An electron in a layer with an electric field: local-energy bounds

In effective atomic units, H = −½ d²/dz² + 2z acts in the 1D continuum region 0 < z < 2, with ψ = 0 on both walls. The electric force is 2, towards the left wall. Bound E, the lowest level, from both sides.

Bounds, including intermediate ones, are rounded outwards (lower ones down, upper ones up). Gaps and shortfalls come from the printed numbers.

Since 2z ≥ 0, and the lowest level without it is at least 1.233, E ≥ 1.233.

Put z = 2x and write ψ = f(x). On 0 < x < 1,
  Hf = [−f″ + 32x f]/8.
The boundary conditions are f(0) = 0 and f(1) = 0. If f > 0 inside, E lies between the extremes of the local energy e = Hf/f (Barta). For e to stay finite, f needs f″(0) = 0 and f″(1) = 0.

For f = a₀ + a₁x + a₂x² + a₃x³ + a₄x⁴ that means a₀ = 0, a₂ = 0, a₀ + a₁ + a₂ + a₃ + a₄ = 0 and a₂ + 3a₃ + 6a₄ = 0, so f = x − 2x³ + x⁴ = x(1 − x)(1 + x − x²). Then e = (3 + 8x + 8x² − 8x³)/(2 + 2x − 2x²), which is least at x = 0 and greatest at x = 1, so 1.5 ≤ E ≤ 5.5.

Degree 5 allows:
  f = x(1 − x)(2 + 2x − 6x² + 3x³) = 2x − 8x³ + 9x⁴ − 3x⁵,
  f′ = 2 − 24x² + 36x³ − 15x⁴,
  f″ = −48x + 108x² − 60x³,
  8·Hf = 48x − 44x² + 60x³ − 256x⁴ + 288x⁵ − 96x⁶,
  e = (12 + x + 16x² − 48x³ + 24x⁴)/(4 + 4x − 12x² + 6x³).
Expand both polynomials in x^j(1 − x)^(4 − j):
j | numerator | denominator | ratio
0 | 12 | 4 | 3.00
1 | 49 | 20 | 2.45
2 | 91 | 24 | 3.79
3 | 35 | 10 | 3.50
4 | 5 | 2 | 2.50
The denominators are positive, so f has no other zero and e is a weighted mean of the ratios. Rows 1 and 2, rounded outwards, prove 2.45 ≤ E ≤ 3.80. Subdivision sharpens that to 2.50 ≤ E ≤ 3.31, with e least at x = 1.

Degree 10 does better:
  f = x(1 − x)(9 + 9x − 28x² − 6x³ + 49x⁴ − 35x⁵ − x⁶ + 10x⁷ − 3x⁸) = 9x − 37x³ + 22x⁴ + 55x⁵ − 84x⁶ + 34x⁷ + 11x⁸ − 13x⁹ + 3x¹⁰,
  f′ = 9 − 111x² + 88x³ + 275x⁴ − 504x⁵ + 238x⁶ + 88x⁷ − 117x⁸ + 30x⁹,
  f″ = −222x + 264x² + 1100x³ − 2520x⁴ + 1428x⁵ + 616x⁶ − 936x⁷ + 270x⁸,
  8·Hf = 222x + 24x² − 1100x³ + 1336x⁴ − 724x⁵ + 1144x⁶ − 1752x⁷ + 818x⁸ + 352x⁹ − 416x¹⁰ + 96x¹¹,
  e = (111 + 123x − 427x² + 241x³ − 121x⁴ + 451x⁵ − 425x⁶ − 16x⁷ + 160x⁸ − 48x⁹)/(36 + 36x − 112x² − 24x³ + 196x⁴ − 140x⁵ − 4x⁶ + 40x⁷ − 12x⁸).
Expand both polynomials in x^j(1 − x)^(9 − j):
j | numerator | denominator | ratio
0 | 111 | 36 | 3.0833
1 | 1122 | 360 | 3.1167
2 | 4553 | 1472 | 3.0931
3 | 10020 | 3224 | 3.1079
4 | 13232 | 4252 | 3.1119
5 | 11112 | 3616 | 3.0730
6 | 6256 | 2036 | 3.0727
7 | 2293 | 740 | 3.0986
8 | 492 | 160 | 3.0750
9 | 49 | 16 | 3.0625
Rows 9 and 1 prove 3.0625 ≤ E ≤ 3.1167. Subdivision sharpens that to 3.0625 ≤ E ≤ 3.1028, with e least at x = 1.

The next level is Δ ≈ 3.88 higher. Polynomials fitted to flatten e about a numerical solution's energy, checked exactly, give:
degree | lower | upper | gap/Δ | seconds
6 | 2.94 | 3.33 | 0.10 | 0.008
8 | 3.087 | 3.104 | 0.0044 | 0.01
10 | 3.0951 | 3.0969 | 4.6e-4 | 0.02
12 | 3.096002 | 3.096047 | 1.2e-5 | 0.02
15 | 3.09602440 | 3.09602457 | 4.4e-8 | 0.02

At E ≈ 3.096 the eigenfunction's series begins x − 4.13x³ + 2.67x⁴ + 5.11x⁵, and f/9 begins x − 4.11x³ + 2.44x⁴ + 6.11x⁵. The printed f of degree 10 has ⟨z⟩ ≈ 0.8638, against 0.8650 for the eigenfunction (both uncertified). Its bounds are 0.010 Δ apart, while its mean energy is only 2.9e-6 Δ above E (from unrounded values). The comparison bound falls short of the best upper bound by 0.48 Δ (potential's minimum).

The lowest level of H + gz is concave in g, with slope ⟨z⟩. Local-energy bounds put it above 3.1046710 at g = 0.01, above 3.0873716 at g = −0.01 and below 3.0960245 at g = 0. The two chords give 0.86465 ≤ ⟨z⟩ ≤ 0.86529.